Anticommutation bounds for Ising bonds with mixed axes in a field on a polyhedron of 10 triangles and 1 hexagon

With Pauli matrices X, Y, Z on 9 sites, H is the sum of
−2XᵢXⱼ on i–j = 1–2, 1–6, 2–3, 3–4, 4–5, 5–6
−3ZᵢZⱼ on i–j = 1–7, 2–7, 2–8, 3–8, 4–8, 4–9, 5–9, 6–7, 6–9, 7–8, 7–9, 8–9
−2Zᵢ on every site
Bound its lowest eigenvalue E₀.

Bounds, including those on the stars' eigenvalues, are rounded outwards (lower ones down, upper ones up). Percentages come from the printed bounds.

The 27 terms alone give E₀ ≥ −15×2 − 12×3 = −66. If strings P anticommute in pairs, (Σ cP)² = Σ c². Split H into such groups, and add up their minima:
  −2X₁X₂ − 3Z₂Z₈ ≥ −√13
  −2X₁X₆ − 3Z₆Z₇ ≥ −√13
  −2X₂X₃ − 3Z₃Z₈ ≥ −√13
  −2X₃X₄ − 3Z₄Z₉ ≥ −√13
  −2X₄X₅ − 3Z₄Z₈ ≥ −√13
  −2X₅X₆ − 3Z₆Z₉ ≥ −√13
  the 15 terms left, one by one, ≥ −36
So E₀ ≥ −6×√13 − 6×3 − 9×2 ≥ −57.634.

Halving some terms between two groups does better:
  −X₁X₂ − 3Z₁Z₇ ≥ −√10
  −X₁X₂ − 3Z₂Z₇ ≥ −√10
  −X₁X₆ − 3Z₆Z₉ ≥ −√10
  −X₁X₆ − 2Z₁ ≥ −√5
  −X₂X₃ − 3Z₂Z₈ ≥ −√10
  −X₂X₃ − 2Z₃ ≥ −√5
  −X₃X₄ − 3Z₃Z₈ ≥ −√10
  −X₃X₄ − 3Z₄Z₈ ≥ −√10
  −X₄X₅ − 3Z₄Z₉ ≥ −√10
  −X₄X₅ − 2Z₅ ≥ −√5
  −X₅X₆ − 3Z₅Z₉ ≥ −√10
  −X₅X₆ − 3Z₆Z₇ ≥ −√10
  the 9 terms left, one by one, ≥ −21
So E₀ ≥ −9×√10 − 3×√5 − 3×3 − 6×2 ≥ −56.169.

Or split H into stars, each with the field on a site and half of each of its bonds. Their lowest eigenvalues are at least −4.032 for {1,3,5}, −5.386 for {2,4,6} and −9.5 for {7,8,9}, so E₀ ≥ −56.754.

From above, take a stabilizer state with Z₁ = Z₂ = Z₃ = Z₄ = Z₅ = Z₆ = Z₇ = Z₈ = Z₉ = +1. Then Z₁Z₇ = Z₁·Z₇ = +1, Z₂Z₇ = Z₂·Z₇ = +1, Z₂Z₈ = Z₂·Z₈ = +1, Z₃Z₈ = Z₃·Z₈ = +1, Z₄Z₈ = Z₄·Z₈ = +1, Z₄Z₉ = Z₄·Z₉ = +1, Z₅Z₉ = Z₅·Z₉ = +1, Z₆Z₇ = Z₆·Z₇ = +1, Z₆Z₉ = Z₆·Z₉ = +1, Z₇Z₈ = Z₇·Z₈ = +1, Z₇Z₉ = Z₇·Z₉ = +1 and Z₈Z₉ = Z₈·Z₉ = +1. The other 6 terms average 0, as each anticommutes with one of these (X₁X₂ with Z₁, X₁X₆ with Z₁, X₂X₃ with Z₂, X₃X₄ with Z₃, X₄X₅ with Z₄, X₅X₆ with Z₅). So E₀ ≤ −12×3 − 9×2 = −54.

Diagonalization certifies −54.93132 ≤ E₀ ≤ −54.93131. Relative to that upper bound, the groups are 2.3% off, the stars 3.3% and the stabilizer state 1.7%. A moment bound minimizes ⟨H⟩ requiring only ⟨O†O⟩ ≥ 0, for O in the span of 1 and:
  the 27 single Paulis (20 moments after symmetry): E₀ ≥ −56.448, 2.8% off
  the 27 terms, knowing only which anticommute (Lovász): E₀ ≥ −55.805, 1.6% off
  the terms, with their true products (52 moments): E₀ ≥ −55.805, 1.6% off
  + all strings on a site or bond (172 moments, 0.2 s): E₀ ≥ −54.9314, <0.001% off
  + products of touching terms (240 moments, 0.3 s): E₀ ≥ −54.9314, <0.001% off
  + products of any two terms (566 moments, 7 s): E₀ ≥ −54.9314, <0.001% off

Uncertified means of each type of term:
term | Lovász | last relaxation | a ground state
XX | 0.294 | 0.157 | 0.157
ZZ | 0.967 | 0.982 | 0.982
Z | 0.971 | 0.984 | 0.984